Testing a bound from the variance for a hindered plane rotor

(a) A plane rotor has H = −d²/dθ² + V with V = 2 cos 2θ, on 2π-periodic functions and in units of its rotational constant. E₀ is its lowest energy. The ground state has no node, so work among states even in θ. With c = cos θ ∈ [−1, 1], V = 4c² − 2. The state ψ = 1 − 2c² has mean energy η and variance σ². Let C = η − σ²/4, which is Temple's formula with the free problem's first spacing among states even in c. Prove or refute the claim E₀ ≥ C.
(b) As in (a), with V = 4 cos 2θ (which becomes 8c² − 4).
(c) A plane rotor has H = −d²/dθ² + V with V = 9 cos 2θ, on 2π-periodic functions and in units of its rotational constant. With c = cos θ ∈ [−1, 1], V = 18c² − 9. Let C = η − σ. The rest is as in (a).

Bounds are rounded outwards (lower ones down, upper ones up), and in the proof C is rounded towards E₀. Gaps and percentages come from the rounded numbers as printed.

(a) For ψ = 1 − 2c², (H − 4)ψ = −8c⁴ + 8c² − 2. Averaging over the normalized measure, ⟨cⁿ⁺²⟩/⟨cⁿ⟩ = (n + 1)/(n + 2) and odd moments vanish, so ⟨c²⟩ = 1/2, ⟨c⁴⟩ = 3/8, ⟨c⁶⟩ = 5/16 and ⟨c⁸⟩ = 35/128. Then
  ‖ψ‖² = ⟨4c⁴ − 4c² + 1⟩ = 3/2 − 2 + 1 = 1/2
  (ψ, (H − 4)ψ) = ⟨16c⁶ − 24c⁴ + 12c² − 2⟩ = 5 − 9 + 6 − 2 = 0
  ‖(H − 4)ψ‖² = ⟨64c⁸ − 128c⁶ + 96c⁴ − 32c² + 4⟩ = 35/2 − 40 + 36 − 16 + 4 = 3/2
so η = 4 and σ² = (3/2)/(1/2) = 3. So C = 4 − 3/4 = 13/4 = 3.25. Temple's inequality would need a proof that the rest of the spectrum among states even in c lies above 4 + 4 = 8.

Take ψ = 1 − 2c²/3, so that ψ′ = (4c/3) sin θ. Averaging over the normalized measure, ⟨cⁿ⁺²⟩/⟨cⁿ⟩ = (n + 1)/(n + 2) and odd moments vanish, so ⟨c²⟩ = 1/2, ⟨c⁴⟩ = 3/8 and ⟨c⁶⟩ = 5/16. Then
  norm = ⟨4c⁴/9 − 4c²/3 + 1⟩ = 1/6 − 2/3 + 1 = 1/2
  kinetic = ⟨−16c⁴/9 + 16c²/9⟩ = −2/3 + 8/9 = 2/9
  potential = ⟨16c⁶/9 − 56c⁴/9 + 20c²/3 − 2⟩ = 5/9 − 7/3 + 10/3 − 2 = −4/9
and E₀ ≤ (2/9 − 4/9)/(1/2) = −4/9 < −0.444. That is less than C, so the claim is false.

A valid lower bound. For real W(θ), integrating ‖ψ′ + Wψ‖² by parts gives H = A†A + U, with A = d/dθ + W and U = V + W′ − W². As A†A ≥ 0, E₀ ≥ inf U, and a number lies under U if the difference can be written with no negative term. With W = (bc³ + ac) sin θ, U = b²c⁸ + (2ab − b²)c⁶ + (a² − 2ab + 4b)c⁴ + (−a² + 2a − 3b + 4)c² − a − 2, and inf U is largest near a = −1.49 and b = −0.563. For W = (−c³/2 − 3c/2) sin θ,
  W′ = −2c⁴ − 3c²/2 + 3/2 and W² = −c⁸/4 − 5c⁶/4 − 3c⁴/4 + 9c²/4
  U = c⁸/4 + 5c⁶/4 − 5c⁴/4 + c²/4 − 1/2
  U + 21/40 = c⁸/4 + 5c⁶/4 − 5c⁴/4 + c²/4 + 1/40 = (c² − 1/2)²(c⁴/4 + 3c²/2 + 1/12) + (5/48)(c² − 1/5)² ≥ 0
so E₀ ≥ −21/40 = −0.525.

So −0.525 ≤ E₀ ≤ −0.444, a gap of 5.3% of the zero-point energy (1.54). Numerically (uncertified) E₀ ≈ −0.4551. On the same scale the lower bound misses it by 4.5%, and the upper by 0.72%. C = 3.25 lies above the numerical E₀ by 241% of that scale. The next level among states even in c is near 4.37, against η ≈ 4.00.

(b) For ψ = 1 − 2c², (H − 4)ψ = −16c⁴ + 16c² − 4. Averaging over the normalized measure, ⟨cⁿ⁺²⟩/⟨cⁿ⟩ = (n + 1)/(n + 2) and odd moments vanish, so ⟨c²⟩ = 1/2, ⟨c⁴⟩ = 3/8, ⟨c⁶⟩ = 5/16 and ⟨c⁸⟩ = 35/128. Then
  ‖ψ‖² = ⟨4c⁴ − 4c² + 1⟩ = 3/2 − 2 + 1 = 1/2
  (ψ, (H − 4)ψ) = ⟨32c⁶ − 48c⁴ + 24c² − 4⟩ = 10 − 18 + 12 − 4 = 0
  ‖(H − 4)ψ‖² = ⟨256c⁸ − 512c⁶ + 384c⁴ − 128c² + 16⟩ = 70 − 160 + 144 − 64 + 16 = 6
so η = 4 and σ² = 6/(1/2) = 12. So C = 4 − 12/4 = 1.

Take ψ = 1 − 3c²/4, so that ψ′ = (3c/2) sin θ. Averaging over the normalized measure, ⟨cⁿ⁺²⟩/⟨cⁿ⟩ = (n + 1)/(n + 2) and odd moments vanish, so ⟨c²⟩ = 1/2, ⟨c⁴⟩ = 3/8 and ⟨c⁶⟩ = 5/16. Then
  norm = ⟨9c⁴/16 − 3c²/2 + 1⟩ = 27/128 − 3/4 + 1 = 59/128
  kinetic = ⟨−9c⁴/4 + 9c²/4⟩ = −27/32 + 9/8 = 9/32
  potential = ⟨9c⁶/2 − 57c⁴/4 + 14c² − 4⟩ = 45/32 − 171/32 + 7 − 4 = −15/16
and E₀ ≤ (9/32 − 15/16)/(59/128) = −84/59 < −1.423. That is less than C, so the claim is false.

A valid lower bound. With W = (bc³ + ac) sin θ, U = b²c⁸ + (2ab − b²)c⁶ + (a² − 2ab + 4b)c⁴ + (−a² + 2a − 3b + 8)c² − a − 4, and inf U is largest near a = −2.38 and b = −1.09. For W = (−19c³/16 − 19c/8) sin θ,
  W′ = −19c⁴/4 − 19c²/16 + 19/8 and W² = −361c⁸/256 − 1083c⁶/256 + 361c²/64
  U = 361c⁸/256 + 1083c⁶/256 − 19c⁴/4 + 75c²/64 − 13/8
  U + 13/8 = (361/256)c⁴(c² − 1/2)² + (361/64)c²(c² − 275/608)² + 1175c²/65536 ≥ 0
so E₀ ≥ −13/8 = −1.625.

So −1.625 ≤ E₀ ≤ −1.423, a gap of 8.1% of the zero-point energy (2.49). Numerically (uncertified) E₀ ≈ −1.5140. On the same scale the lower bound misses it by 4.5%, and the upper by 3.7%. C = 1 lies above the numerical E₀ by 101% of that scale. The next level among states even in c is near 5.17, against η ≈ 4.00.

(c) For ψ = 1 − 2c², (H − 4)ψ = −36c⁴ + 36c² − 9. Averaging over the normalized measure, ⟨cⁿ⁺²⟩/⟨cⁿ⟩ = (n + 1)/(n + 2) and odd moments vanish, so ⟨c²⟩ = 1/2, ⟨c⁴⟩ = 3/8, ⟨c⁶⟩ = 5/16 and ⟨c⁸⟩ = 35/128. Then
  ‖ψ‖² = ⟨4c⁴ − 4c² + 1⟩ = 3/2 − 2 + 1 = 1/2
  (ψ, (H − 4)ψ) = ⟨72c⁶ − 108c⁴ + 54c² − 9⟩ = 45/2 − 81/2 + 27 − 9 = 0
  ‖(H − 4)ψ‖² = ⟨1296c⁸ − 2592c⁶ + 1944c⁴ − 648c² + 81⟩ = 2835/8 − 810 + 729 − 324 + 81 = 243/8
so η = 4 and σ² = (243/8)/(1/2) = 243/4. So C = 4 − √(243/4) = 4 − 9√3/2 > −3.80. Some point of the spectrum lies within σ of η, but it need not be the lowest.

Take ψ = 1 − c², so that ψ′ = 2c sin θ. Averaging over the normalized measure, ⟨cⁿ⁺²⟩/⟨cⁿ⟩ = (n + 1)/(n + 2) and odd moments vanish, so ⟨c²⟩ = 1/2, ⟨c⁴⟩ = 3/8 and ⟨c⁶⟩ = 5/16. Then
  norm = ⟨c⁴ − 2c² + 1⟩ = 3/8 − 1 + 1 = 3/8
  kinetic = ⟨−4c⁴ + 4c²⟩ = −3/2 + 2 = 1/2
  potential = ⟨18c⁶ − 45c⁴ + 36c² − 9⟩ = 45/8 − 135/8 + 18 − 9 = −9/4
and E₀ ≤ (1/2 − 9/4)/(3/8) = −14/3 < −4.66. That is less than C, so the claim is false.

A valid lower bound. With W = (bc³ + ac) sin θ, U = b²c⁸ + (2ab − b²)c⁶ + (a² − 2ab + 4b)c⁴ + (−a² + 2a − 3b + 18)c² − a − 9, and inf U is largest near a = −3.86 and b = −1.90. For W = (−2c³ − 23c/6) sin θ,
  W′ = −8c⁴ − 5c²/3 + 23/6 and W² = −4c⁸ − 34c⁶/3 + 23c⁴/36 + 529c²/36
  U = 4c⁸ + 34c⁶/3 − 311c⁴/36 + 59c²/36 − 31/6
  U + 31/6 = 4c⁸ + 34c⁶/3 − 311c⁴/36 + 59c²/36 = c²(c² − 1/3)²(4c² + 14) + c⁴/4 + c²/12 ≥ 0
so E₀ ≥ −31/6 > −5.17.

So −5.17 ≤ E₀ ≤ −4.66, a gap of 13% of the zero-point energy (3.97). Numerically (uncertified) E₀ ≈ −5.033. On the same scale the lower bound misses it by 3.5%, and the upper by 9.4%. C ≈ −3.794 lies above the numerical E₀ by 31% of that scale. The next level among states even in c is near 7.16, against η ≈ 4.00.